Bounds along a uniform stretch of CH₂⁶⁺ (line)

Two electrons move in the continuum around fixed nuclei: H(1), C and H(2) lie on a line in that order, with spacing R. In atomic units Ĥ = h₁ + h₂ + 1/r₁₂ + 12.5/R, with h = −∇²/2 − 1/r_H(1) − 6/r_C − 1/r_H(2), and the last term of Ĥ is the Coulomb energy among the centres. A third electron is also added, with its own h and repulsions. The point group is D∞h, of whose rotations about the z axis only multiples of 45° are used to sort the states. Enclose the lowest singlet, triplet, doublet and quartet at R = 0.6, 1 and 1.5, and the two-electron levels between those sizes.

Bounds are rounded outwards (lower ones down, upper ones up), with a²L rounded down and the tangents' coefficients up. Gaps come from the printed numbers.

Certified lower bounds on the lowest few levels of h are:

R | 1σg | 1σu | 2σg | 1πu
0.6 | −21.332 | −7.895 | −6.889 | −6.843
1 | −20.002 | −6.873 | −6.438 | −6.214
1.5 | −19.336 | −6.037 | −5.864 | −5.741

The electrons' repulsion is positive, so filling those levels gives a lower bound, called bare. Bazley's bound restores part of the repulsion, by the Cauchy–Schwarz inequality 1/r₁₂ ≥ (Q r₁₂ Q)⁻¹ on a set Q of orbital pairs. Correlated Gaussians give the upper bound. If that lies below Bazley's bound ρ on the next level of the same symmetry (or a later one, if several are treated together), their residual, weighted by the inverse kinetic energy, gives a third lower bound (Temple and Lehmann). The lowest singlet has no node and so is totally symmetric, while for other spins the lower bounds are taken over every symmetry and Gaussians are tried in the likeliest. The leading configurations' weights are uncertified. These first tables omit the Coulomb energy among the centres, and give in brackets the gap to the upper bound as a share of the trial function's mean electron repulsion W.

R | lowest singlet found | W | bare | Bazley | ρ | best enclosure
0.6 | ¹Σg⁺ (1σg)² 99% | 3.449 | −42.664 | −39.313 (7.3%) | −26.755 | [−39.0611998, −39.0611859] (0.00040%)
1 | ¹Σg⁺ (1σg)² 99% | 3.438 | −40.004 | −36.691 (8.2%) | −25.131 | [−36.40803446, −36.40802749] (0.00020%)
1.5 | ¹Σg⁺ (1σg)² 99% | 3.439 | −38.672 | −35.312 (6.9%) | −23.966 | [−35.0731328, −35.0731005] (0.00094%)

R | lowest triplet found | W | bare | Bazley | ρ | best enclosure
0.6 | ³Σu⁺ 1σg 1σu 99% | 1.444 | −29.227 | −27.753 (1.3%) | −24.074 | [−27.734501, −27.734276] (0.016%)
1 | ³Σu⁺ 1σg 1σu 98% | 1.253 | −26.875 | −25.580 (1.4%) | −22.608 | [−25.563234, −25.562971] (0.021%)
1.5 | ³Σu⁺ 1σg 1σu 97% | 1.157 | −25.373 | −24.146 (1.1%) | −21.996 | [−24.133921, −24.133596] (0.028%)

R | lowest doublet found | W | bare | Bazley | ρ | best enclosure
0.6 | ²Σu⁺ | 6.163 | −50.559 | −44.280 (4.8%) | −41.39 | [−44.0063, −43.9838] (0.37%)
1 | ²Σu⁺ | 5.722 | −46.877 | −41.041 (5.5%) | −38.64 | [−40.879, −40.7270] (2.7%)
1.5 | ²Σg⁺ | 5.329 | −44.709 | −39.065 (4.9%) | −37.58 | [−39.019, −38.80602] (4.0%)

R | lowest quartet found | W | bare | Bazley | ρ | best enclosure
0.6 | ⁴Σu⁺ | 3.372 | −36.116 | −32.598 (1.0%) | −30.05 | [−32.5787, −32.5642] (0.43%)
1 | ⁴Σu⁺ | 2.959 | −33.313 | −30.196 (0.99%) | −27.957 | [−30.1835, −30.1666] (0.57%)
1.5 | ⁴Σu⁺ | 2.706 | −31.237 | −28.303 (0.76%) | −26.538 | [−28.28786, −28.28231] (0.21%)

R | triplet − singlet with Bazley's bounds | with the best
0.6 | [11.3081859, 11.578724] | [11.3266849, 11.3269238]
1 | [10.82802749, 11.128029] | [10.84479349, 10.84506346]
1.5 | [10.9271005, 11.178404] | [10.9391795, 10.9395368]

Scaling lengths by R turns R²Ĥ into a kinetic energy plus R times a fixed potential, so for the total energy R²E is concave. At each size a, adding the centres' unrounded energy gives totals L ≤ E ≤ U. Chords of a²L bound R²E from below, and the trial function, of kinetic energy T, gives the tangent a²T + a(U − T)R from above. U is raised by 0.0001, which covers the rounding of T for R ≥ a/2.

a | singlet [L, U] | T | a²L | tangent | halfway to the next size
0.6 | [−18.2279, −18.2277] | 32.5496 | −6.5621 | 11.7179 − 30.4663R | E(0.8) ∈ [−23.9, −19.7]
1 | [−23.9081, −23.9079] | 32.4002 | −23.9081 | 32.4002 − 56.3081R | E(1.25) ∈ [−27.0, −24.3]
1.5 | [−26.7398, −26.7396] | 32.4053 | −60.1646 | 72.9120 − 88.7173R | —

a | triplet [L, U] | T | a²L | tangent | halfway to the next size
0.6 | [−6.9012, −6.9008] | 23.1835 | −2.4845 | 8.3461 − 18.0505R | E(0.8) ∈ [−12.2, −9.5]
1 | [−13.0633, −13.0628] | 21.6640 | −13.0633 | 21.6640 − 34.7268R | E(1.25) ∈ [−15.6, −13.9]
1.5 | [−15.8006, −15.8001] | 21.0361 | −35.5514 | 47.3313 − 55.2543R | —